Overlapping pair projectors on a graph of six sites and seven bonds

Each site has d states, and Pᵢⱼ projects two sites on the pair state (i,j) = Σₖ|kk⟩/√d. Enclose the lowest eigenvalue E₀ of
  (a) H = −2P₁₂ − 3P₁₃ − 3P₂₄ − 3P₃₄ − 3P₃₅ − 3P₄₅ − 2P₅₆, with d = 3
  (b) H = −3P₁₂ − P₁₃ − 2P₂₄ − 2P₃₄ − P₃₅ − 3P₄₅ − 3P₅₆, with d = 4
  (c) H = −2P₁₂ − P₁₃ − 2P₂₄ − 2P₃₄ − 2P₃₅ − 2P₄₅ − 2P₅₆, with d = 3

Bounds, including intermediate ones, are rounded outwards (lower ones down, upper ones up). Percentages come from the rounded numbers as printed.

(a) Giving each term its own lowest eigenvalue, E₀ ≥ −19. Two projectors that share a site obey PP′P = P/d², so their ranges overlap by 1/d. Divide each bond's coupling into weights w for its two ends. Around one site, Σ wP is then at most the top eigenvalue of the Gram matrix with diagonal w and other entries √(ww′)/d. That matrix is diagonal plus rank one, so a number λ, no less than any w, is at least that eigenvalue if Σ w/(dλ − (d − 1)w) ≤ 1. Split −H into the left sides of
  P₁₂ + P₁₃ ≤ 4/3, as 1/2 + 1/2 = 1
  P₁₂ + P₂₄ ≤ 4/3, as 1/2 + 1/2 = 1
  2P₁₃ + (3/2)P₃₄ + (3/2)P₃₅ ≤ 2.82, as 2/4.46 + 1.5/5.46 + 1.5/5.46 ≤ 0.9979
  2P₂₄ + (3/2)P₃₄ + (3/2)P₄₅ ≤ 2.82, as 2/4.46 + 1.5/5.46 + 1.5/5.46 ≤ 0.9979
  (3/2)P₃₅ + (3/2)P₄₅ + 2P₅₆ ≤ 2.82, as 1.5/5.46 + 1.5/5.46 + 2/4.46 ≤ 0.9979
So E₀ ≥ −1669/150 ≥ −11.1267.

For an upper bound, take 3a + 2b + c with a = (1,3)(2,4)(5,6), b = (1,2)(3,4)(5,6), c = (1,3)(2,6)(4,5). Two such products, drawn together, form loops, and overlap by d^(loops − pairs). Pᵢⱼ multiplies that by 1 if i and j are an odd number of steps apart on a loop, by 1/d if an even number, and by 1/d² if on different loops. So
  ⟨a|H|a⟩ = −(8 + 11/9) = −83/9
  ⟨a|b⟩ = 1/3, ⟨a|H|b⟩ = −(1/3)(13 + 6/9) = −41/9
  ⟨a|c⟩ = 1/3, ⟨a|H|c⟩ = −(1/3)(11 + 8/9) = −107/27
  ⟨b|H|b⟩ = −(7 + 12/9) = −25/3
  ⟨b|c⟩ = 1/9, ⟨b|H|c⟩ = −(1/9)(16 + 3/3) = −17/9
  ⟨c|H|c⟩ = −(6 + 13/9) = −67/9
and ⟨H⟩ = [9·(−83/9) + 12·(−41/9) + 6·(−107/27) + 4·(−25/3) + 4·(−17/9) − 67/9]/[9 + 12·(1/3) + 6·(1/3) + 4 + 4·(1/9) + 1] = −236/23 ≤ −10.2608.

Hence −11.1267 ≤ E₀ ≤ −10.2608, a gap of 11% of the trial energy's depth below the spectrum's mean (at −19/9). Numerically (uncertified) E₀ ≈ −10.6329, so the lower bound has 57% of the slack.

(b) Term by term, E₀ ≥ −15. Split −H into the left sides of
  (3/2)P₁₂ + P₁₃ ≤ 1.65, as 1.5/2.1 + 1/3.6 ≤ 0.9921
  (3/2)P₁₂ + P₂₄ ≤ 1.65, as 1.5/2.1 + 1/3.6 ≤ 0.9921
  P₂₄ + 2P₃₄ + P₄₅ ≤ 2.25, as 1/6 + 2/3 + 1/6 = 1
  P₃₅ + 2P₄₅ + 3P₅₆ ≤ 3.42, as 1/10.68 + 2/7.68 + 3/4.68 ≤ 0.9951
So E₀ ≥ −8.97.

For an upper bound, take 3a + b + c with a = (1,2)(3,4)(5,6), b = (1,2)(3,6)(4,5), c = (1,3)(2,4)(5,6). So
  ⟨a|H|a⟩ = −(8 + 7/16) = −135/16
  ⟨a|b⟩ = 1/4, ⟨a|H|b⟩ = −(1/4)(11 + 1/4 + 3/16) = −183/64
  ⟨a|c⟩ = 1/4, ⟨a|H|c⟩ = −(1/4)(11 + 4/16) = −45/16
  ⟨b|H|b⟩ = −(6 + 9/16) = −105/16
  ⟨b|c⟩ = 1/16, ⟨b|H|c⟩ = −(1/16)(14 + 1/4) = −57/64
  ⟨c|H|c⟩ = −(6 + 9/16) = −105/16
and ⟨H⟩ = [9·(−135/16) + 6·(−183/64) + 6·(−45/16) − 105/16 + 2·(−57/64) − 105/16]/[9 + 6·(1/4) + 6·(1/4) + 1 + 2·(1/16) + 1] = −999/113 ≤ −8.8407.

Hence −8.97 ≤ E₀ ≤ −8.8407, a gap of 1.6% of the trial energy's depth below the spectrum's mean (at −15/16). Numerically E₀ ≈ −8.8722, so the lower bound has 76% of the slack.

(c) Term by term, E₀ ≥ −13. Split −H into the left sides of
  2P₁₂ + (3/2)P₂₄ ≤ 2.38, as 2/3.14 + 1.5/4.14 ≤ 0.9993
  P₁₃ + P₃₄ + (1/2)P₃₅ ≤ 1.46, as 1/2.38 + 1/2.38 + 0.5/3.38 ≤ 0.9883
  (1/2)P₂₄ + P₃₄ + (1/2)P₄₅ ≤ 1.21, as 0.5/2.63 + 1/1.63 + 0.5/2.63 ≤ 0.9938
  (3/2)P₃₅ + (3/2)P₄₅ + 2P₅₆ ≤ 2.82, as 1.5/5.46 + 1.5/5.46 + 2/4.46 ≤ 0.9979
So E₀ ≥ −7.87.

For an upper bound, take 3a + 2b + c with a = (1,2)(3,4)(5,6), b = (1,3)(2,4)(5,6), c = (1,2)(3,5)(4,6). So
  ⟨a|H|a⟩ = −(6 + 7/9) = −61/9
  ⟨a|b⟩ = 1/3, ⟨a|H|b⟩ = −(1/3)(9 + 4/9) = −85/27
  ⟨a|c⟩ = 1/3, ⟨a|H|c⟩ = −(1/3)(8 + 2/3 + 3/9) = −3
  ⟨b|H|b⟩ = −(5 + 8/9) = −53/9
  ⟨b|c⟩ = 1/9, ⟨b|H|c⟩ = −(1/9)(11 + 2/3) = −35/27
  ⟨c|H|c⟩ = −(4 + 9/9) = −5
and ⟨H⟩ = [9·(−61/9) + 12·(−85/27) + 6·(−3) + 4·(−53/9) + 4·(−35/27) − 5]/[9 + 12·(1/3) + 6·(1/3) + 4 + 4·(1/9) + 1] = −508/69 ≤ −7.3623.

Hence −7.87 ≤ E₀ ≤ −7.3623, a gap of 8.6% of the trial energy's depth below the spectrum's mean (at −13/9). Numerically E₀ ≈ −7.5535, so the lower bound has 62% of the slack.